Binary alloy on the close-packed bilayer, with V₁, V₁′, V₂, V₃ and V₃′

The infinite close-packed bilayer consists of the integer points (x, y, z) with z = 0 or 1 and x − y ≡ z mod 3, with metric R² = x² + xy + y² + 2z². Each site has an occupation n = 0 or 1, and H = Σ V nᵢnⱼ, counting each pair once, with couplings labelled by symmetry class. A solute atom has n = 1, and a host atom n = 0.

class | R² | example | pairs per site
1 | 3 | (0,0,0) to (1,1,0), Δz = 0 | 3
1′ | 3 | (0,0,0) to (1,0,1), Δz = ±1 | 3/2
2 | 6 | (0,0,0) to (0,2,1) | 3/2
3 | 9 | (0,0,0) to (3,0,0), Δz = 0 | 3
3′ | 9 | (0,0,0) to (2,1,1), Δz = ±1 | 3

Bound the least energy per site E₀ at each concentration θ from 0 to 1/2, for (V₁, V₁′, V₂, V₃, V₃′) = (20, 13, −4, 2, 3), (10, −4, 7, 5, −4), (4, 1, 2, −1, 1), (4, 4, 1, 1, 2) and (12, 3, 6, 5, 3).

With spatial averages θ = ⟨n⟩ and P = ⟨nᵢnⱼ⟩, the energy per site is E = 3V₁P₁ + (3/2)V₁′P₁′ + (3/2)V₂P₂ + 3V₃P₃ + 3V₃′P₃′. An inequality that holds in every state of a small cluster can be averaged over all the cluster's symmetry images. That makes it a linear constraint on these moments in any configuration, periodic or not. Below, a, b, c, … are the values on a cluster's sites, in order, and brackets give the classes of their pairs. Coexisting domains of two structures attain the chord between their points (θ, E). Kanamori's method proves a chord to be E₀ by writing E minus the chord as a sum of nonnegative terms.

For (20, 13, −4, 2, 3), E = 60P₁ + (39/2)P₁′ − 6P₂ + 6P₃ + 9P₃′. A search of periodic cells suggests these structures, with moments (θ, P₁, P₁′, P₂, P₃, P₃′):
I: the pure host; (0, 0, 0, 0, 0, 0); E = 0
II: solute atoms only at (0,0,0), (0,2,1), with periods (2,2,0), (−2,4,0) (8-site cell); (1/4, 0, 0, 1/4, 0, 0); E = −3/2
III: solute atoms only where x + y ≡ 0 mod 2 (4-site cell); (1/2, 1/6, 1/6, 1/2, 1/6, 1/6); E = 51/4

On the pair a (0,0,0), b (0,2,1) [in class 2], L₁ = ⟨b(1−a)⟩ = θ − P₂ ≥ 0.
Chord I–II is exact, as E + 6θ = 6L₁ + 60P₁ + (39/2)P₁′ + 6P₃ + 9P₃′ ≥ 0.
On the triangle a (0,0,0), b (3,0,0), c (0,2,1) [ac in class 2; ab in 3; bc in 3′], the integer N = b+c−a has ⟨N⟩ = θ and ⟨N²⟩ = 3θ − 2P₂ − 2P₃ + 2P₃′, so N(N−1) ≥ 0 gives L₂ = θ − P₂ − P₃ + P₃′ ≥ 0.
On (0,0,0), (2,1,1), (0,2,1) [bc in 1; ac in 2; ab in 3′], (b+c−a)(b+c−a−1) ≥ 0 gives L₃ = θ + P₁ − P₂ − P₃′ ≥ 0.
On the rhombus a (0,0,0), b (1,1,0), c (0,−1,1), d (1,0,1) [ab, cd in 1; ac, ad, bd in 1′; bc in 3′], N = a+b+c+d has ⟨N⟩ = 4θ and ⟨N²⟩ = 4θ + 4P₁ + 6P₁′ + 2P₃′, so (N−1)(N−2) ≥ 0 gives L₄ = 1 − 4θ + 2P₁ + 3P₁′ + P₃′ ≥ 0.
On the rhombus a (2,−1,0), b (0,0,0), c (3,0,0), d (1,1,0) [ab, ac, ad, bd, cd in 1; bc in 3], N = a+b+c+d has ⟨N⟩ = 4θ and ⟨N²⟩ = 4θ + 10P₁ + 2P₃, so (N−1)(N−2) ≥ 0 gives L₅ = 1 − 4θ + 5P₁ + P₃ ≥ 0.
Chord II–III is exact, as E − (57θ − 63/4) = 2L₁ + (13/4)L₂ + (3/4)L₃ + (13/2)L₄ + (37/4)L₅ ≥ 0.

The formation energies E − (177/2)θ are −189/8 (II) and −63/2 (III). A linear program at fixed θ also bounds E₀, starting from the range that the one-site moment leaves each term alone (Fréchet's inequalities). The table gives its bound at the θ of II and III as larger clusters are admitted, and the worst gap there, relative to the 75/8 by which III beats a random arrangement with the same θ, which has E = 177/8.

θ | 1/4 | 1/2 | gap
each term alone (Fréchet) | −3/2 | −3 | 168%
plus L on ≤ 3 sites | −3/2 | −3 | 168%
plus L on ≤ 4 sites | −3/2 | 51/4 | 0

For (10, −4, 7, 5, −4), E = 30P₁ − 6P₁′ + (21/2)P₂ + 15P₃ − 12P₃′. The candidates are:
I: θ = 0, E = 0
IV: solute atoms only at (0,0,0), (1,3,1), with periods (2,2,0), (−2,4,0) (8-site cell); (1/4, 0, 1/12, 0, 0, 1/12); E = −3/2
V: solute atoms only at (4,−2,0), (−1,−1,0), (0,0,0), (6,0,0), (2,2,0), (−2,4,0), (0,6,0), (3,−1,1), (1,0,1), (5,1,1), (−3,2,1), (4,3,1), (−1,4,1), (0,5,1), with periods (5,5,0), (−5,10,0) (50-site cell); (7/25, 1/25, 2/25, 0, 0, 4/25); E = −6/5
VI: solute atoms only where x + y + z ≡ 0 mod 2 (4-site cell); (1/2, 1/6, 1/3, 0, 1/6, 1/3); E = 3/2

On the tetrahedron a (0,0,0), b (1,1,0), c (−1,2,0), d (0,−1,1) [ab, ac, bc in 1; ad in 1′; bd, cd in 3′], N = a+b+c−d has ⟨N⟩ = 2θ and ⟨N²⟩ = 4θ + 6P₁ − 2P₁′ − 4P₃′, so N(N−1) ≥ 0 gives L₆ = θ + 3P₁ − P₁′ − 2P₃′ ≥ 0.
Chord I–IV is exact, as E + 6θ = 6L₆ + 12P₁ + (21/2)P₂ + 15P₃ ≥ 0.
On the centred triangle a (0,0,0), b (3,0,0), c (1,1,0), d (0,3,0) [ac, bc, cd in 1; ab, ad, bd in 3], N = a+b+c+d has ⟨N⟩ = 4θ and ⟨N²⟩ = 4θ + 6P₁ + 6P₃, so (N−1)(N−2) ≥ 0 gives L₇ = 1 − 4θ + 3P₁ + 3P₃ ≥ 0.
Chord IV–V is exact, as E − (10θ − 4) = 6L₆ + 4L₇ + (21/2)P₂ + 3P₃ ≥ 0.
On (0,0,0), (−1,2,0), (2,1,1) [ab in 1; ac, bc in 3′], (a+b−c)(a+b−c−1) ≥ 0 gives L₈ = θ + P₁ − 2P₃′ ≥ 0.
On a (0,0,0), b (0,3,0), c (1,0,1), d (−1,1,1), e (2,1,1) [cd, ce in 1; ac, ad in 1′; be in 2; ab, de in 3; ae, bc, bd in 3′], N = c+d+e−a−b has ⟨N⟩ = θ and ⟨N²⟩ = 5θ + 4P₁ − 4P₁′ − 2P₂ + 4P₃ − 6P₃′, so N(N−1) ≥ 0 gives L₉ = 2θ + 2P₁ − 2P₁′ − P₂ + 2P₃ − 3P₃′ ≥ 0.
Chord V–VI is exact, as E − ((135/11)θ − 51/11) = (54/11)L₆ + (51/11)L₇ + (3/11)L₈ + (6/11)L₉ + (243/22)P₂ ≥ 0.
The formation energies E − (75/2)θ are −87/8 (IV), −117/10 (V) and −69/4 (VI). At θ = 1/2 the linear program's bound, with Fréchet's inequalities always kept, drops from 3/2 to 3/4 without L₇, 17/12 without L₈ and 5/4 without L₉. No other single L matters there.

For (4, 1, 2, −1, 1), E = 12P₁ + (3/2)P₁′ + 3P₂ − 3P₃ + 3P₃′. The candidates are:
I: θ = 0, E = 0
VII: solute atoms only where 3x + z ≡ 1 mod 9 (6-site cell); (1/6, 0, 0, 0, 1/6, 0); E = −1/2
VIII: solute atoms only where x ≡ 0 mod 3 (6-site cell); (1/3, 0, 1/9, 1/9, 1/3, 1/9); E = −1/6
IX: solute atoms only where 3x + z ≡ 0, 3, 7 mod 9 (6-site cell); (1/2, 1/6, 2/9, 2/9, 1/2, 2/9); E = 13/6

Chord I–VII is exact, as E + 3θ = 3L₂ + 12P₁ + (3/2)P₁′ + 6P₂ ≥ 0.
On (0,0,0), (3,0,0), (1,0,1) [ac in 1′; bc in 2; ab in 3], (b+c−a)(b+c−a−1) ≥ 0 gives L₁₀ = θ − P₁′ + P₂ − P₃ ≥ 0.
On the tetrahedron a (0,0,0), b (0,3,0), c (1,0,1), d (−1,1,1) [cd in 1; ac, ad in 1′; ab in 3; bc, bd in 3′], N = b+c+d−a has ⟨N⟩ = 2θ and ⟨N²⟩ = 4θ + 2P₁ − 4P₁′ − 2P₃ + 4P₃′, so N(N−1) ≥ 0 gives L₁₁ = θ + P₁ − 2P₁′ − P₃ + 2P₃′ ≥ 0.
On the regular octahedron a (0,0,0), b (1,1,0), c (−1,2,0), d (1,0,1), e (−1,1,1), f (0,2,1) [ab, ac, bc, de, df, ef in 1; ad, ae, bd, bf, ce, cf in 1′; af, be, cd in 2], N = a+b+c+d+e+f has ⟨N⟩ = 6θ and ⟨N²⟩ = 6θ + 12P₁ + 12P₁′ + 6P₂, so (N−1)(N−2) ≥ 0 gives L₁₂ = 1 − 6θ + 6P₁ + 6P₁′ + 3P₂ ≥ 0.
Chord VII–VIII is exact, as E − (2θ − 5/6) = (2/3)L₂ + (7/6)L₁₀ + (7/6)L₁₁ + (5/6)L₁₂ + (35/6)P₁ ≥ 0.
On (0,0,0), (0,3,0), (1,0,1) [ac in 1′; ab in 3; bc in 3′], (b+c−a)(b+c−a−1) ≥ 0 gives L₁₃ = θ − P₁′ − P₃ + P₃′ ≥ 0.
On (0,0,0), (1,1,0), (−1,2,0) [all pairs in class 1], (a+b+c−1)(a+b+c−2) ≥ 0 gives L₁₄ = 1 − 3θ + 3P₁ ≥ 0.
On a (0,0,0), b (1,1,0), c (−1,2,0), d (1,0,1), e (2,1,1), f (0,2,1) [ab, ac, bc, de, df, ef in 1; ad, bd, be, bf, cf in 1′; af, cd in 2; ae, ce in 3′], N = a+b+c+d+e+f has ⟨N⟩ = 6θ and ⟨N²⟩ = 6θ + 12P₁ + 10P₁′ + 4P₂ + 4P₃′, so (N−2)(N−3) ≥ 0 gives L₁₅ = 3 − 12θ + 6P₁ + 5P₁′ + 2P₂ + 2P₃′ ≥ 0.
Chord VIII–IX is exact, as E − (14θ − 29/6) = (1/3)L₂ + (5/3)L₁₀ + L₁₃ + (7/3)L₁₄ + (5/6)L₁₅ ≥ 0.
The formation energies E − (33/2)θ are −13/4 (VII), −17/3 (VIII) and −73/12 (IX).

For (4, 4, 1, 1, 2), E = 12P₁ + 6P₁′ + (3/2)P₂ + 3P₃ + 6P₃′. The candidates are:
I: θ = 0, E = 0
X: solute atoms only at (0,0,0), with periods (2,2,0), (−2,4,0) (8-site cell); (1/8, 0, 0, 0, 0, 0); E = 0
II: θ = 1/4, E = 3/8
XI: solute atoms only at (0,0,0), (1,0,1), (0,2,1), with periods (2,2,0), (−2,4,0) (8-site cell); (3/8, 1/12, 1/12, 1/4, 1/12, 1/12); E = 21/8
III: θ = 1/2, E = 21/4

Chord I–X is exact, as E = 12P₁ + 6P₁′ + (3/2)P₂ + 3P₃ + 6P₃′ ≥ 0.
On a (0,0,0), b (1,1,0), c (−1,2,0), d (0,3,0), e (1,0,1), f (−1,1,1), g (2,1,1), k (0,2,1), add these lines, whose means follow the arrows:
  −(a + b + c + d + e + f + g + k) → −8θ
  ab + ac + bc + bd + cd + ef + eg + ek + fk + gk → 10P₁
  ae + af + be + bg + bk + cf + ck + dk → 8P₁′
  ak + bf + ce + dg → 4P₂
  ad + fg → 2P₃
  ag + cg + de + df → 4P₃′
Over 2⁸ states the least sum is −1, so L₁₆ = 1 − 8θ + 10P₁ + 8P₁′ + 4P₂ + 2P₃ + 4P₃′ ≥ 0.
Chord X–II is exact, as E − (3θ − 3/8) = (3/8)L₁₆ + (33/4)P₁ + 3P₁′ + (9/4)P₃ + (9/2)P₃′ ≥ 0.
On the sites of L₁₁, N = a+b+c+d has ⟨N⟩ = 4θ and ⟨N²⟩ = 4θ + 2P₁ + 4P₁′ + 2P₃ + 4P₃′, so (N−1)(N−2) ≥ 0 gives L₁₇ = 1 − 4θ + P₁ + 2P₁′ + P₃ + 2P₃′ ≥ 0.
On the sites of L₆, N = a+b+c+d has ⟨N⟩ = 4θ and ⟨N²⟩ = 4θ + 6P₁ + 2P₁′ + 4P₃′, so (N−1)(N−2) ≥ 0 gives L₁₈ = 1 − 4θ + 3P₁ + P₁′ + 2P₃′ ≥ 0.
On the sites of L₁₆, add:
  −2(a + b + c + d + e + f + g + k) → −16θ
  ab + ac + bc + bd + cd + ef + eg + ek + fk + gk → 10P₁
  ae + af + be + bg + bk + cf + ck + dk → 8P₁′
  ak + bf + ce + dg → 4P₂
  ad + fg → 2P₃
  ag + cg + de + df → 4P₃′
Over 2⁸ states the least sum is −3, so L₁₉ = 3 − 16θ + 10P₁ + 8P₁′ + 4P₂ + 2P₃ + 4P₃′ ≥ 0.
Chord II–XI is exact, as E − (18θ − 33/8) = (3/8)L₅ + (3/8)L₇ + (3/4)L₁₇ + (3/2)L₁₈ + (3/8)L₁₉ ≥ 0.
On the sites of L₁₆, add:
  −3(a + b + c + d + e + f + g + k) → −24θ
  ab + ac + bc + bd + cd + ef + eg + ek + fk + gk → 10P₁
  ae + af + be + bg + bk + cf + ck + dk → 8P₁′
  ak + bf + ce + dg → 4P₂
  ad + fg → 2P₃
  ag + cg + de + df → 4P₃′
Over 2⁸ states the least sum is −6, so L₂₀ = 3 − 12θ + 5P₁ + 4P₁′ + 2P₂ + P₃ + 2P₃′ ≥ 0.
Chord XI–III is exact, as E − (21θ − 21/4) = (3/16)L₄ + (21/32)L₇ + (9/32)L₁₇ + (15/8)L₁₈ + (3/4)L₂₀ ≥ 0.
The formation energies E − (57/2)θ are −57/16 (X), −27/4 (II), −129/16 (XI) and −9 (III). At θ = 1/2 the linear program's bound drops from 21/4 to 41/8 without L₇, 31/6 without L₁₇, 81/16 without L₁₈ and 401/80 without L₂₀. No other single L matters there.

For (12, 3, 6, 5, 3), E = 36P₁ + (9/2)P₁′ + 9P₂ + 15P₃ + 9P₃′. The candidates are:
I: θ = 0, E = 0
X: θ = 1/8, E = 0
XII: solute atoms only at (−6,0,0), (0,0,0), (−4,2,0), (3,3,0), (−1,5,0), (5,−2,1), (1,0,1), (7,0,1), (3,2,1), (−1,4,1), with periods (1,7,0), (11,−10,0) (58-site cell); (5/29, 0, 5/87, 0, 0, 0); E = 15/58
XIII: solute atoms only where 3x + y − z ≡ 0, 2 mod 10 (20-site cell); (1/5, 0, 1/15, 0, 0, 1/60); E = 9/20
IV: θ = 1/4, E = 9/8
XIV: solute atoms only where 3x + y − z ≡ 0, 2, 4 mod 10 (20-site cell); (3/10, 1/30, 2/15, 0, 1/30, 1/12); E = 61/20
XV: solute atoms only at (0,0,0), (2,1,1), (1,3,1), with periods (2,2,0), (−2,4,0) (8-site cell); (3/8, 1/12, 1/6, 0, 1/12, 1/6); E = 13/2
VI: θ = 1/2, E = 13

Chord I–X is exact, as E = 36P₁ + (9/2)P₁′ + 9P₂ + 15P₃ + 9P₃′ ≥ 0.
On the regular tetrahedron a (2,−1,0), b (0,0,0), c (1,1,0), d (1,0,1) [ab, ac, bc in 1; ad, bd, cd in 1′], N = a+b+c−d has ⟨N⟩ = 2θ and ⟨N²⟩ = 4θ + 6P₁ − 6P₁′, so N(N−1) ≥ 0 gives L₂₁ = θ + 3P₁ − 3P₁′ ≥ 0.
Chord X–XII is not proved: E − ((60/11)θ − 261/352) = (261/352)L₁₆ + (21/44)L₂₁ + (4779/176)P₁ + (531/88)P₂ + (2379/176)P₃ + (531/88)P₃′ ≥ 0 falls 21/352 short.
Chord XII–XIII is not proved: E − ((111/16)θ − 261/256) = (261/256)L₁₆ + (39/32)L₂₁ + (2835/128)P₁ + (315/64)P₂ + (1659/128)P₃ + (315/64)P₃′ ≥ 0 falls 21/256 short, at moments (3/16, 0, 1/16, 0, 0, 0) for which no structure was found.
Chord XIII–IV is exact, as E − ((27/2)θ − 9/4) = (9/4)L₁₆ + (9/2)L₂₁ + (21/2)P₃ ≥ 0.
On a (2,−1,0), b (0,0,0), c (3,0,0), d (1,1,0), e (0,2,1) [ab, ac, ad, bd, cd in 1; de in 1′; be in 2; bc in 3; ae, ce in 3′], N = a+b+c+d+e has ⟨N⟩ = 5θ and ⟨N²⟩ = 5θ + 10P₁ + 2P₁′ + 2P₂ + 2P₃ + 4P₃′, so (N−1)(N−2) ≥ 0 gives L₂₂ = 1 − 5θ + 5P₁ + P₁′ + P₂ + P₃ + 2P₃′ ≥ 0.
Chord IV–XIV is exact, as E − ((77/2)θ − 17/2) = (3/4)L₅ + (13/4)L₇ + (9/2)L₂₂ + (9/2)P₂ ≥ 0.
On the rectangle a (2,−1,0), b (0,0,0), c (2,1,1), d (0,2,1) [ab, cd in 1; ac, bd in 2; ad, bc in 3′], N = a+b+c+d has ⟨N⟩ = 4θ and ⟨N²⟩ = 4θ + 4P₁ + 4P₂ + 4P₃′, so (N−1)(N−2) ≥ 0 gives L₂₃ = 1 − 4θ + 2P₁ + 2P₂ + 2P₃′ ≥ 0.
On the sites of L₁₆, add:
  −(b + k) − 2(a + c + d + e + f + g) → −14θ
  2(cd + eg) + ab + ac + bc + bd + ef + ek + fk + gk → 12P₁
  ae + af + cf → 3P₁′
  ak + bf + ce + dg → 4P₂
  ad + fg → 2P₃
  ag + cg + de + df → 4P₃′
Over 2⁸ states the least sum is −3, so L₂₄ = 3 − 14θ + 12P₁ + 3P₁′ + 4P₂ + 2P₃ + 4P₃′ ≥ 0.
Chord XIV–XV is not proved: E − (46θ − 433/40) = (57/40)L₅ + (151/40)L₇ + (9/40)L₁₉ + (9/4)L₂₃ + (9/10)L₂₄ ≥ 0 falls 3/40 short, at moments (13/40, 1/20, 3/20, 0, 1/20, 1/10) for which no structure was found.
Chord XV–VI is exact, as E − (52θ − 13) = (39/16)L₅ + (61/16)L₇ + (9/8)L₂₀ + (27/8)L₂₃ ≥ 0.
The formation energies E − (147/2)θ are −147/16 (X), −360/29 (XII), −57/4 (XIII), −69/4 (IV), −19 (XIV), −337/16 (XV) and −95/4 (VI). At θ = 1/2 the linear program's bound drops from 13 to 459/40 without L₇, 127/10 without L₂₀ and 395/32 without L₂₃. No other single L matters there.

The searches whose results were kept took 0.9 s.